Sums of squares for the cluster chain in a field

Each site n ∈ ℤ has a spin ½, with Pauli matrices Xₙ, Yₙ, Zₙ, and

H = Σₙ [−XₙZₙ₊₁Xₙ₊₂ − 1.5 Zₙ].

Bound the ground-state energy per site, e, by writing H as a constant plus squares.

Bounds are rounded outwards (lower ones down, upper ones up), but values after ≈ are rounded to the nearest. Gaps come from the printed numbers.

Term by term, e ≥ −2.5. Anticommuting terms do better: (−X₁Z₂X₃ − 1.5Z₁)² = 3.25, so e ≥ −√3.25 ≥ −1.803.

A square A†A has a nonnegative mean, and a Pauli string's lies in [−1, 1]. Write ≃ for equality once summed over translates.
A = 5 − 3Z₁ − 3Z₃ + 2Z₁Z₃ − 3X₁Z₂X₃ has A†A = 56 − 42Z₁ − 42Z₃ + 38Z₁Z₃ − 30X₁Z₂X₃ + 12Y₁Z₂Y₃ ≃ 56 − 84Z₁ + 38Z₁Z₃ − 30X₁Z₂X₃ + 12Y₁Z₂Y₃.
B = 2Z₂ − 3Z₁Z₂ + 3iY₁X₃ − 2Y₁Y₃ has B†B = 26 − 12Z₁ − 12Z₃ − 18X₁Z₂X₃ − 8Y₁Z₂Y₃ ≃ 26 − 24Z₁ − 18X₁Z₂X₃ − 8Y₁Z₂Y₃.
C = 2 − Z₃ − Z₁Z₃ − X₃Z₄X₅ has C†C = 7 + 2Z₁ − 4Z₃ − 4Z₁Z₃ − 4X₃Z₄X₅ ≃ 7 − 2Z₁ − 4Z₁Z₃ − 4X₁Z₂X₃.
The summand of H is then ≃ (2/183) A†A + (1/61) B†B + (23/244) C†C − 1243/732 − (7/183) Z₁Z₃, so e ≥ −1243/732 − 7/183 = −1271/732 ≈ −1.7363.

Matrix-product states of bond dimension χ give e ≤ −1.617 (χ = 2), −1.6717 (χ = 4) and −1.6719 (χ = 8 to 32). From its unrounded means, the best has ⟨A†A⟩ = 1.29, ⟨B†B⟩ = 0.71 and ⟨C†C⟩ = 0.3566. With their weights these contribute 0.0141 + 0.0116 + 0.0336 = 0.0593 to its excess of about 0.0644 over −1271/732, and the leftover strings the rest. The best product state found has −1.5312, which puts the correlation energy at about 0.1407. Gaps to −1.6719 below are fractions of that.

A semidefinite program finds the best squares built from all strings, of limited length, in a window of sites, with leftover terms of H bounded by their size:

most factors | most sites spanned | window | strings | e ≥ | gap | time
1 | 1 | 4 | 13 | −2.5 | 589% | 0.01 s
1 | 1 | 12 | 37 | −2.5 | 589% | 0.01 s
2 | 2 | 4 | 40 | −1.803 | 93% | 0.02 s
2 | 2 | 10 | 112 | −1.700 | 20% | 0.05 s
2 | 3 | 6 | 100 | −1.716 | 31% | 0.04 s
3 | 3 | 4 | 112 | −1.803 | 93% | 0.03 s
3 | 3 | 6 | 208 | −1.716 | 31% | 0.1 s
2 | 3 | 10 | 184 | −1.688 | 11% | 0.1 s
3 | 3 | 8 | 304 | −1.691 | 14% | 0.6 s
3 | 3 | 12 | 496 | −1.6780 | 4.3% | 5 s
3 | 4 | 6 | 397 | −1.716 | 31% | 0.5 s
4 | 4 | 6 | 640 | −1.716 | 31% | 2 s

So −1.6780 ≤ e ≤ −1.6719. The lower bound comes from the row (3, 3, 12), by a separate certificate that is not printed. The row (2, 3, 10) falls from −1.688 to −1.694 when the squares may not use Xₙ anywhere, −1.694 without Yₙ, −1.689 without XₙZₙ₊₁, −1.689 without ZₙXₙ₊₁, −1.689 without YₙYₙ₊₁, −1.689 without YₙXₙ₊₁, −1.689 without XₙYₙ₊₁ and −1.689 without XₙXₙ₊₁. Other strings, which it uses no more than these, were not tested.

uncertified mean | best row's optimum | trial state
XₙZₙ₊₁Xₙ₊₂ | 0.383 | 0.356
Zₙ | 0.863 | 0.877
ZₙZₙ₊₂ | 0.848 | 0.866
YₙZₙ₊₁Yₙ₊₂ | −0.268 | −0.271